Beyond T2 with three-electron density matrices: methylphosphine (CH₃PH₂) with C–H1 and C–H3 at 1.6 Å, (6e, 6o)

The model geometry is Cs, with these bond lengths in Å: C–P 1.86; C–H1, C–H3 1.10; C–H2 1.09; P–H4, P–H5 1.42. Angles: H2–C–P 114°, H1–C–P 109°, H4–P–C 97°. Dihedrals: H2–C–P–H4 −47°, H1–C–P–H4 75°, H3–C–P–H4 −169°. From there C–H1 and C–H3 are set to 1.6 Å, the pieces moving rigidly. H is the Coulomb Hamiltonian of 6 electrons in the 6 natural orbitals of a ¹A′ CASSCF/cc-pVDZ solution, with 10 inner orbitals (8 a′, 2 a″) kept full. This finite model is defined by its integrals in double precision, and its lower bounds say nothing about the continuum.

Orbitals (Cs labels; main atomic weights):
1 (a′): σ(C–P); P 3p 41%, C 2p 36%
2 (a′): σ(C–H1, C–H3); H1/H3 1s 46%, C 2p 39%
3 (a″): σ(C–H1, C–H3); H1/H3 1s 51%, C 2p 48%
4 (a′): σ*(C–H1, C–H3); H1/H3 1s 52%, C 2p 29%
5 (a″): σ*(C–H1, C–H3); C 2p 50%, H1/H3 1s 48%
6 (a′): σ*(C–P); P 3p 44%, C 2p 30%

The determinant Φ with occupations |222000⟩ lies at −381.3527 hartree. E is H's lowest singlet eigenvalue, in millihartree (mEh) from there, and −E will be called the correlation energy. How much of the gap that the two-electron conditions leave do the four three-electron conditions close, and which of them matter?

Energy bounds are rounded outwards (lower ones down, upper ones up). The gaps and percentages that follow come from the printed numbers, except the last sentence's shares, which are rounded to add up to 100%.

⟨H⟩ is linear in the one- and two-electron density matrices (the moments), so its minimum under conditions that every state obeys is a lower bound, here certified in interval arithmetic. The minimizing moments are called the optimum. With annihilators a, occupations n = a†a and their total N, ⟨B†B⟩ ≥ 0 for any linear combination B of monomials aa (D), a†a† (Q) or a†a (G). For aaa (T1) or a†aa (T2), the three-electron terms cancel in ⟨B†B + BB†⟩ ≥ 0. The moments are spin-invariant, and obey the sum rules ⟨X(N − 6)⟩ = ⟨XS_z⟩ = 0 for X = 1 or a†a.

Full CI (95 ¹A′ functions) gives a state Ψ with the leading weights |222000⟩ 0.912, |211110⟩ 0.031, |202200⟩ 0.015, |220020⟩ 0.015, |022002⟩ 0.0074, |220200⟩ 0.0071. Ψ proves E ≤ −94.5143 and is numerically exact, so a lower bound's gap to that is its own slack. With two-electron moments alone:
conditions | E ≥ | gap | gap over −E | seconds
DQG | −100.59 | 6.0757 | 6.4% | 0.1
DQG+T1 | −96.162 | 1.6477 | 1.7% | 0.2
DQG+T1+T2 | −94.776 | 0.2617 | 0.28% | 1.0

T1 and T2 each ask only that a sum of two squares be positive. With three-electron moments as further unknowns, each square can be held positive alone: ⟨B†B⟩ ≥ 0 for B of type aaa (D3) and a†a†a† (Q3), which add up to T1, and a†aa (E3) and a†a†a (F3), which add up to T2. The sum rules, now also with X = a†a†aa, tie the 20 electron triples to the 15 pairs. The unknowns grow from 204 to 1,579, and the new conditions are matrices of these sizes, by spatial symmetry.
operators | a′ | a″
D3, Q3, spin 1/2 | 36 | 34
D3, Q3, spin 3/2 | 8 | 12
E3, F3, spin 1/2 | 112 | 104
E3, F3, spin 3/2 | 44 | 46

Each line below adds some of them to DQG+T1+T2. An eigenvalue is the least value of a condition's mean square over B with coefficients of norm 1, and the last column has those below −10⁻⁵ of the conditions left out, at the optimum found. That optimum is uncertified. Its three-electron moments do not enter ⟨H⟩ and need not be unique, so one violated inequality can sometimes be mended at no cost, even where the whole condition cannot.
added | E ≥ | gap over −E | share of the DQG+T1+T2 gap closed | seconds | eigenvalues
D3 and Q3 | −94.776 | 0.28% | 0% | 5.5 | E3 −0.0016, F3 −0.0018
E3 | −94.5419 | 0.029% | 89% | 5.2 | Q3 −0.00015, F3 −0.00021
F3 | −94.5464 | 0.034% | 88% | 5.8 | D3 −0.00019, E3 −0.00026
E3 and F3 | −94.5202 | 0.0062% | 98% | 7.1 | –
all four | −94.5200 | 0.0060% | 98% | 8.0 | –

With D3 and Q3, the optimum violates F3, for example on orbitals 1 [σ(C–P)], 2 [σ(C–H1, C–H3)] and 6 [σ*(C–P)]. Take B₁ = a†₂↑a†₆↑a₁↓ and B₂ = a†₁↑a†₂↑a₆↓.
rounded mean of | Ψ | optimum
B₁†B₁ = n₁↓(1−n₂↑)(1−n₆↑) = n₁↓ − n₁↓n₂↑ − n₁↓n₆↑ + n₁↓n₂↑n₆↑ | 0.03451 | 0.03492
B₂†B₂ = (1−n₁↑)(1−n₂↑)n₆↓ | 0.00042 | 0.00024
B₁†B₂ = (1−n₂↑)a†₁↑a†₁↓a₆↓a₆↑ | −0.00368 | −0.00327
In the last column the cross term's size exceeds the Cauchy–Schwarz limit √(0.03492×0.00024) = 0.00289. For B = B₁ + 9B₂, ⟨B†B⟩ = 0.03492 + 81×0.00024 − 18×0.00327 = −0.00450, against 0.00229 in Ψ. T2 lets this pass, because the optimum's ⟨BB†⟩ is about 75, which makes up for it. Imposing this 2×2 block alone gains next to nothing.

The optima can be compared with Ψ. In this selection, n with no arrow counts both spins, and S is an orbital's spin.
rounded mean of | Ψ | all four | DQG+T1+T2 | DQG
n₁ | 1.975 | 1.975 | 1.975 | 1.971
n₂ | 1.926 | 1.926 | 1.926 | 1.919
n₃ | 1.917 | 1.917 | 1.917 | 1.915
n₄ | 0.083 | 0.083 | 0.083 | 0.084
n₅ | 0.074 | 0.074 | 0.074 | 0.083
n₆ | 0.024 | 0.024 | 0.025 | 0.028
a†₄↑a†₄↓a₂↓a₂↑ | −0.123 | −0.123 | −0.124 | −0.135
a†₅↑a†₅↓a₃↓a₃↑ | −0.122 | −0.122 | −0.122 | −0.134
a†₆↑a†₆↓a₁↓a₁↑ | −0.090 | −0.090 | −0.090 | −0.097
S₄·S₅ | −0.024 | −0.024 | −0.024 | −0.024
S₃·S₅ | −0.005 | −0.005 | −0.005 | −0.003

So −94.5200 ≤ E ≤ −94.5143. The three-electron conditions divide the gap by about 0.2617/0.0057 = 46, for 8.0 times the run time. What is left is the sum of the certificate's squares in Ψ. In the one found, before rounding, F3 holds 50%, E3 holds 46%, Q3 holds 3% and the others 1%.